Moment hierarchy for the spin-1/2 Heisenberg model on the simplex-decorated quartz net, J = (1, 0.2, 1, 1)

Spins 1/2 sit on the infinite quartz net with every site replaced by a fully connected group of sites, one for each of its bonds. Its 3D cell has twelve sites (A1 to A12), and A12(−1,−1,0) is A12 shifted by (−1,−1,0) cells. Each cell's 24 bonds form four symmetry classes:
class 1, J₁ = 1: A1–A3, A2–A9, A4–A7, A5–A11, A6–A10, A8–A12 (making dimers)
class 2, J₂ = 0.2: A1–A12, A2–A4, A3–A8, A5–A6, A7–A9, A10–A11 (making dimers)
class 3, J₃ = 1: A1–A8, A2–A7, A3–A12, A4–A9, A5–A10, A6–A11 (making dimers)
class 4, J₄ = 1: A1–A2, A3–A5, A4–A12(−1,−1,0), A6–A8(0,−1,0), A7–A10(−1,0,−1), A9–A11(0,0,−1) (making dimers)
H = Σ J Sᵢ·Sⱼ counts each bond once, with ħ = 1. Bound the ground-state energy per site, e.

Bounds and proved ranges are rounded outwards (lower ends down, upper ends up), and a tiny safety margin can shift even round values. Gaps and percentages come from the printed numbers.

Let c₁, c₂, c₃, c₄ be the means of ⟨S·S⟩ over each class. Then e = 0.5 c₁ + 0.1 c₂ + 0.5 c₃ + 0.5 c₄. Squares give a first bound. Their four-spin terms cancel by S×S = iS, and an unbonded pair is given its extreme S·S.
Let S be A1's spin, and L₁ the spin of A3, L₂ the spin of A12, L₃ the spin of A8 and L₄ the spin of A2. For U = −2.5 S − 0.5 L₁ − 0.5 L₃ − 0.5 L₄ + iS×(L₁ + L₃ + L₄) and V = 1.3 + S·(L₁ + L₃ + L₄),
  0 ≤ U†·U + V² = 6.3775 + 8.1 S·L₁ + 8.1 S·L₃ + 8.1 S·L₄ + L₁² + 2L₁·L₃ + 2L₁·L₄ + L₃² + 2L₃·L₄ + L₄².
On average S·L₁ = c₁, S·L₃ = c₃, S·L₄ = c₄, L₁² = 0.75, L₁·L₃ = c₂, L₁·L₄ ≤ 0.25, L₃² = 0.75, L₃·L₄ ≤ 0.25 and L₄² = 0.75, so 8.1 c₁ + 2c₂ + 8.1 c₃ + 8.1 c₄ ≥ −9.6275.
Multiplying by 5/81 gives e ≥ −0.5943 + R, with the remainder R = −0.02346 c₂ (rounded away from zero). Since c₂ ≤ 1/4, R ≥ −0.00587. So e ≥ −0.6002.

Any state bounds e from above. These repeat a unit along the given cell vectors, perhaps with commuting or disjoint gates on top, so that interval arithmetic can evaluate them on the infinite lattice.
optimized unit | repeated by | e ≤
twelve unentangled spins | (1,0,0) (0,1,0) (0,0,1) | −0.35 + 10⁻⁶
twelve spins with 24 commuting gates exp(−iθSᶻSᶻ), one a bond, in local axes | (1,0,0) (0,1,0) (0,0,1) | −0.4975
one 16-site and one 8-site cluster | (1,0,0) (0,1,0) (0,0,2) | −0.4965
one 16-site and one 8-site cluster joined by six 4-site gates | (1,0,0) (0,1,0) (0,0,2) | −0.5236

The matrix ⟨P†Q⟩ over any list of operators is positive semidefinite in every state. A ground state averaged over symmetries keeps its energy, so entries can be equated under translations and 12 point operations, and many vanish or coincide by spin symmetries and time reversal. Optimizing over the remaining entries, or moments, is a semidefinite program, whose dual certificate is verified in interval arithmetic. The list is centred on A1, with 1 included, and reach is the sum of an operator's sites' distances from the centre, in bonds. For example, with A1, A3, A12 as sites 0 to 2, the matrix's real part, summed over components, includes
P \ Q | S₀ | S₁ | S₂ | iS₀×S₁ | iS₀×S₂
S₀ | 3/4 | c₁ | c₂ | −c₁ | −c₂
S₁ | c₁ | 3/4 | c₃ | c₁ | 0
S₂ | c₂ | c₃ | 3/4 | 0 | c₂
iS₀×S₁ | −c₁ | c₁ | 0 | 3/8 − (1/2)c₁ | (1/2)c₃
iS₀×S₂ | −c₂ | 0 | c₂ | (1/2)c₃ | 3/8 − (1/2)c₂

rung | operators added (how many) | moments | e ≥ | relative gap to −0.5236 | uncertified c₁, c₂, c₃, c₄ | seconds
1 | Sᵢ to reach 1 (5) | 7 | −1.0501 | 101% | −0.75, 0.75, −0.75, −0.75 | <0.1
2 | Sᵢ to reach 4 (41) | 182 | −1.0501 | 101% | −0.75, 0.75, −0.75, −0.75 | <0.1
3 | Sᵢ·Sⱼ on bonds to reach 4 (16) | 230 | −0.6831 | 30% | −0.44, 0.25, −0.44, −0.53 | <0.1
4 | Sᵢ×Sⱼ on bonds to reach 6 (37) | 566 | −0.5696 | 8.8% | −0.40, 0.21, −0.40, −0.38 | 0.2
5 | rank-2 SᵢSⱼ on bonds to reach 4 (16) | 566 | −0.5696 | 8.8% | −0.40, 0.21, −0.40, −0.38 | 0.2
6 | products of spins two steps apart to reach 3 (45) | 1028 | −0.5627 | 7.5% | −0.39, 0.20, −0.39, −0.39 | 0.5
7 | three-spin products to reach 2 (24) | 1370 | −0.5548 | 6.0% | −0.39, 0.21, −0.39, −0.38 | 0.8
8 | Sᵢ to reach 5 (77); Sᵢ×Sⱼ on bonds to reach 8 (64); three-spin products to reach 5 (88) | 4477 | −0.5478 | 4.6% | −0.39, 0.21, −0.39, −0.36 | 14
Rank 2 is the symmetric traceless part of the tensor product, and pairs two steps apart get all three products. Three-spin products live on connected triples, as Sᵢ(Sⱼ·Sₖ) and Sᵢ·(Sⱼ×Sₖ). The levels of a three-arm star require c₁ + c₃ + c₄ ≥ −1.25, but rungs 1, 2 and 3 have −2.25, −2.25 and −1.41. Rung 4 has −1.18.

Starting from rung 7's −0.5548, each group of operators is either dropped or extended by one shell, and the extensions' gains were used to choose rung 8:
operators | e ≥ if dropped | next reach (how many) | moments | e ≥ if extended
Sᵢ | −0.5674 | 5 (77) | 1955 | −0.5537
Sᵢ·Sⱼ on bonds | −0.5550 | 5 (28) | 1502 | −0.5548
Sᵢ×Sⱼ on bonds | −0.5697 | 7 (55) | 1992 | −0.5522
rank-2 SᵢSⱼ on bonds | −0.5548 | 5 (28) | 1502 | −0.5548
products of spins two steps apart | −0.5576 | 4 (81) | 1802 | −0.5541
three-spin products | −0.5627 | 3 (52) | 1604 | −0.5512
Dropping Sᵢ×Sⱼ on bonds costs most, 0.0149 or 48% of that rung's gap. Of the extensions that were run, that of three-spin products gains most, 0.0036 or 12% of that rung's gap. Adding Sᵢ·Sⱼ on bonds gained 0.367 at first, but only 0.0002 of that is lost by dropping them now.

Rung 8 raises the −0.6002 worked out above to −0.5478, with a separate certificate that isn't printed. So −0.5478 ≤ e ≤ −0.5236, which is 0.1736 to 0.1978 below the unentangled state's −0.35. Diagonalizing 12 sites with periods (1,0,0) (0,1,0) (0,0,1) gives an uncertified −0.5551, which the lower bound rules out for the infinite lattice. Minimizing and maximizing a mean under rung 7 and e ≤ −0.5236 bounds it too.
symmetry-averaged mean | rung 8, uncertified | best trial state | proved range
c₁ | −0.389 | −0.385 | −0.586 to −0.173
c₂ | 0.211 | 0.215 | ≥ 0.077
c₃ | −0.389 | −0.387 | not run
c₄ | −0.360 | −0.318 | −0.570 to −0.140
S·S on A1–A5 (2 steps) | 0.173 | not run | 0.032 to 0.237
S·S on A1–A4 (2 steps) | −0.153 | not run | −0.271 to 0.003
S·S on A1–A11(0,0,−1) (3 steps) | −0.154 | not run | −0.348 to 0.164
S·S on A1–A11 (3 steps) | −0.148 | not run | not run
S·S on A1–A10(0,0,−1) (4 steps) | −0.128 | not run | not run

At other values of J₂, rung 7 and a state with commuting gates, its repeating unit and angles chosen afresh for each row, give these bounds, beside the rung's uncertified means:
J₂ | e ≥ | e ≤ | relative gap | c₁ | c₂ | c₃ | c₄ | S·S on A1–A5
−0.4 | −0.6207 | −0.5637 | 10% | −0.41 | 0.23 | −0.41 | −0.34 | 0.18
−0.2 | −0.5982 | −0.5412 | 11% | −0.40 | 0.22 | −0.40 | −0.35 | 0.18
0 | −0.5762 | −0.5191 | 11% | −0.40 | 0.22 | −0.40 | −0.36 | 0.18
0.4 | −0.5343 | −0.4766 | 12% | −0.38 | 0.20 | −0.38 | −0.40 | 0.18
0.6 | −0.5154 | −0.4566 | 13% | −0.36 | 0.18 | −0.36 | −0.43 | 0.17
1 | −0.5021 | −0.4203 | 19% | −0.15 | −0.15 | −0.15 | −0.54 | 0.09